Lower bounds from smaller clusters, for charges (+2, +2, −1, −1, −2) of masses (1, 1, 1, 1, 1)

Five point charges move in continuous three-dimensional space, with H = Σ pᵢ²/2mᵢ + Σᵢ<ⱼ qᵢqⱼ/rᵢⱼ and ħ = 1. Particles 1 to 5 have charges +2, +2, −1, −1, −2 and masses 1, 1, 1, 1, 1. E is the bottom of the spectrum, at zero total momentum, with identical particles symmetric in space. Labels such as 13 name groups of particles. Bound E by splitting H.

Bounds are rounded outwards (lower ones down, upper ones up). Gaps, and percentages of them, come from the printed numbers.

If H is split into pieces, E is at least the sum of their ground energies. An attraction −g/r with kinetic energy νk²/2, where the momentum k is conjugate to the separation, has the ground energy −g²/(2ν). An isolated pair has ν = 1/mᵢ + 1/mⱼ:
attracting pairs | g | ν | energy alone
13, 14, 23, 24 | 2 | 2 | −1
15, 25 | 4 | 2 | −4

Drop the repulsions (12, 34, 35, 45) and divide each particle's kinetic energy equally among its attractions. Rounded down, the pairs get ν₁₃ = ν₁₄ = ν₁₅ = ν₂₃ = ν₂₄ = ν₂₅ = 5/6, so E ≥ −½[4 × 4/(5/6) + 2 × 16/(5/6)] = −28.800. Better, particle 1 gives 0.12 to 13, 0.13 to 14 and 0.75 to 15; 2 gives 0.13 to 23, 0.12 to 24 and 0.75 to 25; 3 gives 0.5 to 13 and 0.5 to 23; 4 gives 0.5 to 14 and 0.5 to 24; 5 gives 0.5 to 15 and 0.5 to 25. Then ν₁₃ = ν₂₄ = 0.62; ν₁₄ = ν₂₃ = 0.63; ν₁₅ = ν₂₅ = 1.25, and E ≥ −½[2 × 4/0.62 + 2 × 4/0.63 + 2 × 16/1.25] ≥ −25.601.

At zero total momentum p₁ can be eliminated, and any combination Σcₙpₙ with cⱼ − cᵢ = 1 (and c₁ = 0) is conjugate to the separation of i and j. A semidefinite program picks
k₁₃ = 0.38p₂ + p₃ + 0.314p₄ + 0.277p₅, ν₁₃ = 1.062
k₁₄ = 0.38p₂ + 0.314p₃ + p₄ + 0.277p₅, ν₁₄ = 1.062
k₁₅ = 0.654p₂ + 0.477p₃ + 0.477p₄ + p₅, ν₁₅ = 1.62
k₂₃ = −0.38p₂ + 0.62p₃ − 0.066p₄ − 0.103p₅, ν₂₃ = 1.062
k₂₄ = −0.38p₂ − 0.066p₃ + 0.62p₄ − 0.103p₅, ν₂₄ = 1.062
k₂₅ = −0.654p₂ − 0.177p₃ − 0.177p₄ + 0.346p₅, ν₂₅ = 1.62
To three decimals, Σνk² is 1.999p₂² + 1.999p₃² + 1.999p₄² + 1.999p₅² + 1.999p₂·p₃ + 1.999p₂·p₄ + 1.999p₂·p₅ + 1.999p₃·p₄ + 1.999p₃·p₅ + 1.999p₄·p₅, and twice the kinetic energy is 2p₂² + 2p₃² + 2p₄² + 2p₅² + 2p₂·p₃ + 2p₂·p₄ + 2p₂·p₅ + 2p₃·p₄ + 2p₃·p₅ + 2p₄·p₅. Unrounded, the latter minus the former is positive semidefinite. So E ≥ −½[4 × 4/1.062 + 2 × 16/1.62] ≥ −17.410.

A triple can also keep part of a repulsion. Each takes a positive part of the kinetic form, which fixes its three ν (rounded here, with their shares of the isolated values; the rest of each is spent in triples that lack that pair). Its energy is at least inf (hφ)/φ for its Hamiltonian h and any φ > 0 (Barta). Here log φ is a polynomial of 255 terms in compactified distances, and Bernstein expansions verify the infimum. With optimized shares:
134 (and likewise 234): potential −0.42/r₁₃ − 0.42/r₁₄ + 0.5/r₃₄, with ν₁₃ = 0.3144 (16%), ν₁₄ = 0.3144 (16%), ν₃₄ = 0.0105 (0.53%). Its pair 13 alone would have −0.2805, and the triple is above −0.2829.
135 (and likewise 145, 235, 245): potential −1.02/r₁₃ − 0.72/r₁₅ + 1/r₃₅, with ν₁₃ = 0.7310 (37%), ν₁₅ = 0.3846 (19%), ν₃₅ = 0.0944 (4.7%). Its pair 13 alone would have −0.7116, and the triple is above −0.7163.
123 (and likewise 124): potential −0.56/r₁₃ − 0.56/r₂₃ + 0.54/r₁₂, with ν₁₃ = 0.5388 (27%), ν₂₃ = 0.5388 (27%), ν₁₂ = 0.0066 (0.33%). Its pair 13 alone would have −0.2910, and the triple is above −0.3521.
125: potential −2.56/r₁₅ − 2.56/r₂₅ + 2.92/r₁₂, with ν₁₅ = 1.173 (59%), ν₂₅ = 1.173 (59%), ν₁₂ = 0.237 (12%). Its pair 15 alone would have −2.794, and the triple is above −2.8182.
So E ≥ −2 × 0.2829 − 4 × 0.7163 − 2 × 0.3521 − 2.8182 ≥ −6.954.

From above, 300 correlated Gaussians give E ≤ −5.753, in ball arithmetic. Relative to that energy:
pieces | E ≥ | gap | seconds
pairs, equal shares | −28.800 | 401% | –
pairs, tuned shares | −25.601 | 345% | –
pairs, mixed momenta | −17.410 | 203% | 0.04
triples | −6.954 | 21% | 140
Thus −6.954 ≤ E ≤ −5.753, from the row for triples. Triples close 90% of the gap that pairs leave.

The rest is uncertified. The triples' own trial energies add up to −6.903, so up to about 4.2% of their gap comes from bounding them, and the rest from the splitting. With the repulsions dropped, the best triples would give about −16.9. In the Gaussian state the repulsion is 2.97 (12), 0.533 (34) and 2.56 (35, 45), or 52% of the pairs' gap of 11.657. Each triple's mean in that state exceeds its bound. The last column is the loss, relative to |E|, of the best splitting without that triple and its copies.
triple | mean | excess, over all copies | loss without it
134 (×2) | −0.1744 | 0.2170 | 7.6%
135 (×4) | −0.5749 | 0.5656 | 55%
123 (×2) | −0.2236 | 0.2570 | 11%
125 | −2.6581 | 0.1601 | 46%

The relaxations' optimal ⟨1/r⟩, beside the Gaussian state's:
pairs | coupling | pairs' optimum | triples' optimum | Gaussians
12 | +4 | dropped | 0.50 | 0.743
13, 14, 23, 24 | −2 | 1.88 | 0.87 | 0.764
15, 25 | −4 | 2.47 | 1.4 | 1.43
34 | +1 | dropped | 0.34 | 0.533
35, 45 | +2 | dropped | 0.46 | 0.641